Five protons and seven neutrons in the 0f7/2 shell with an attraction in J = 6 pairs alone: bounds on the lowest T = 1 level

Five protons and seven neutrons occupy one j = 7/2 orbit, a finite basis of 16 states. In MeV,
H = −n₆,
where n_J counts the pairs of angular momentum J = 0, …, 7 (isospin 1 for even J, 0 for odd). The lowest level thus has as many J = 6 pairs as its quantum numbers permit. Bound E, the lowest of the 34 levels with isospin T = 1 and any total spin I.

Bounds are rounded outwards (lower ones down, upper ones up). Gaps and percentages come from the printed numbers.

⟨H⟩ depends only on the mean n_J ≥ 0, so minimizing it under any conditions that every state obeys bounds E from below. There are 12·11/2 = 66 pairs, so E ≥ 66·(−1) = −66. Written as a sum over pairs, T² fixes Y = n₀ + n₂ + n₄ + n₆ at T(T + 1)/2 + 3·12·10/8 = 46. These sum rules give −46.00, at n₁ = 20 and n₆ = 46.

The square of the rank-k multipole operator (k = 1, …, 7) can't be negative. Recoupled into pairs, it is G_k = 12 + 2 Σ R_k(J) n_J ≥ 0, with R_k(J) = −8(−1)^J{7/2 7/2 J; 7/2 7/2 k} (a 6j symbol). The isovector one (k ≥ 1) is G′_k = 36 + 2 (Σ_(J even) − 3 Σ_(J odd)) R_k(J) n_J ≥ 0. The four holes form pairs too. In a channel of w = 2J + 1 (singlet) or 3(2J + 1) (triplet) states, reordering the operators counts h_J = n_J + w(1 − 2·12/16) ≥ 0 of them, so n₀ ≥ 3/2, n₁ ≥ 3/2, n₂ ≥ 15/2, n₃ ≥ 7/2, n₄ ≥ 27/2, n₅ ≥ 11/2, n₆ ≥ 39/2 and n₇ ≥ 15/2. The SO(5) quasi-spin Casimir gives n₀ = [(12 − v)(10 − v)/4 + t(t + 1) − 2]/8 at seniority v and reduced isospin t. State counting allows (v, t) = (2, 1), (2, 0) and (4, 1), with n₀ = 5/2, 9/4 and 3/2, so n₀ ≤ 5/2.

Of these 23 inequalities the minimum violates 13. Each step imposes the violated one that raises the bound most. Only the closest runners-up are named, and bounds come from the unrounded minima.
1. Imposing n₄ ≥ 27/2 gives E ≥ −32.50, at n₁ = 20, n₄ = 27/2 and n₆ = 65/2. In its place, G₃ (which was −60) would give −35.88, n₂ ≥ 15/2 would give −38.50 and n₀ ≥ 3/2 would give −44.50.
2. Imposing n₂ ≥ 15/2 gives E ≥ −25.00, at n₁ = 20, n₂ = 15/2, n₄ = 27/2 and n₆ = 25. In its place, n₀ ≥ 3/2 would give −31.00, n₃ ≥ 7/2 would give no gain and n₅ ≥ 11/2 would give no gain.
3. Imposing n₀ ≥ 3/2 gives E ≥ −23.50, at n₀ = 3/2, n₁ = 20, n₂ = 15/2, n₄ = 27/2 and n₆ = 47/2. In its place, n₃ ≥ 7/2 would give no gain.
4. Imposing n₃ ≥ 7/2 gains nothing, but moves the minimum to n₀ = 3/2, n₁ = 33/2, n₂ = 15/2, n₃ = 7/2, n₄ = 27/2 and n₆ = 47/2.
5. Imposing n₅ ≥ 11/2 gains nothing, but moves the minimum to n₀ = 3/2, n₁ = 11, n₂ = 15/2, n₃ = 7/2, n₄ = 27/2, n₅ = 11/2 and n₆ = 47/2.
6. Imposing n₇ ≥ 15/2 gains nothing, but moves the minimum to n₀ = 3/2, n₁ = 7/2, n₂ = 15/2, n₃ = 7/2, n₄ = 27/2, n₅ = 11/2, n₆ = 47/2 and n₇ = 15/2.
7. G₃ = 12 − (462 n₀ + 286 n₁ + 22 n₂ − 186 n₃ − 202 n₄ + 6 n₅ + 238 n₆ − 98 n₇)/231 is −2.60 there. Imposing G₃ ≥ 0 gains nothing, but moves the minimum to n₀ = 3/2, n₁ ≈ 2.23, n₂ = 15/2, n₃ ≈ 4.77, n₄ = 27/2, n₅ = 11/2, n₆ = 47/2 and n₇ = 15/2.
Now all 23 hold, and n₃ ≥ 7/2 is no longer tight. The linear program's multipliers give a certificate, in which no term after the first is negative in this sector. Using Σ n_J = 66,
H = −23.5 + h₄ + h₂ + h₀ − (Y − 46) ≥ −23.5.
Leaving out one group at a time, the linear program falls to −25.78 without the hole pairs, and can spare seniority, the G′_k, the even-rank G_k or the odd-rank G_k.

Trial states in this sector bound E from above. The best T = 1 vector in 42 determinants (30 ms), with n_J ≈ 1.50, 1.50, 7.50, 3.50, 14.18, 5.77, 22.82, 9.23, gives E ≤ −22.81. The best vector's excess of 0.69 MeV over −23.50 comes from the certificate's terms (multiplier times value in the unrounded state), led by 1·0.682 for h₄ (99%). The other 1% is rounding.

For O of the form a†a†a† (T1) or a†a†a (T2), the three-body terms of O†O + OO† ≥ 0 cancel, which leaves 37 matrix conditions on the n_J, of size ≤ 8. Another minimum of the linear program violates seven, above all T2 at rank 1/2 and isospin 1/2. That one implies −64 n₀ − 16 n₂ + 12 n₃ + 116 n₄ + 38 n₅ − 82 n₆ + 28 n₇ ≥ 0, where step 7 has −101, and this cut alone gives −23.28. With all 37, a minimum (uncertified) has n_J ≈ 1.50, 1.50, 7.50, 3.50, 13.97, 5.68, 23.03, 9.32.
conditions | E ≥ | gap | time
sum rules | −46.00 | 1599% | <1 ms
linear program | −23.50 | 48% | 2 ms
+ T1 | −23.50 | 48% | 20 ms
+ T2 | −23.03 | 15% | 50 ms
Gaps to the upper bound are shares of the 1.45 MeV of binding below −21.36, the mean energy of all T = 1 states. So −23.03 ≤ E ≤ −22.81 MeV, with the lower bound from the T2 row, whose own certificate isn't printed.

At fixed I, Σ J(J + 1) n_J is fixed too, and each spin gets its own two lower bounds and upper bound. Here are eight of them.
I | levels | linear program | + T1, T2 | E ≤
3 | 5 | −22.35 | −22.10 | −21.74
4 | 4 | −22.55 | −22.29 | −21.82
5 | 5 | −22.80 | −22.51 | −22.16
6 | 4 | −23.09 | −22.76 | −21.85
7 | 4 | −23.44 | −22.90 | −22.60
8 | 2 | −23.50 | −22.98 | −21.79
9 | 2 | −23.50 | −23.01 | −22.62
10 | 1 | −23.50 | −23.02 | −22.31
The lowest T = 1 level lies at or below −22.81. Run on all 11 possible spins, listed or not, the linear program leaves 6 ≤ I ≤ 11 for it, the least bound among the rest being −22.80 at I = 5. Adding T1 and T2 leaves 7 ≤ I ≤ 11, the least bound among the rest being −22.76 at I = 6.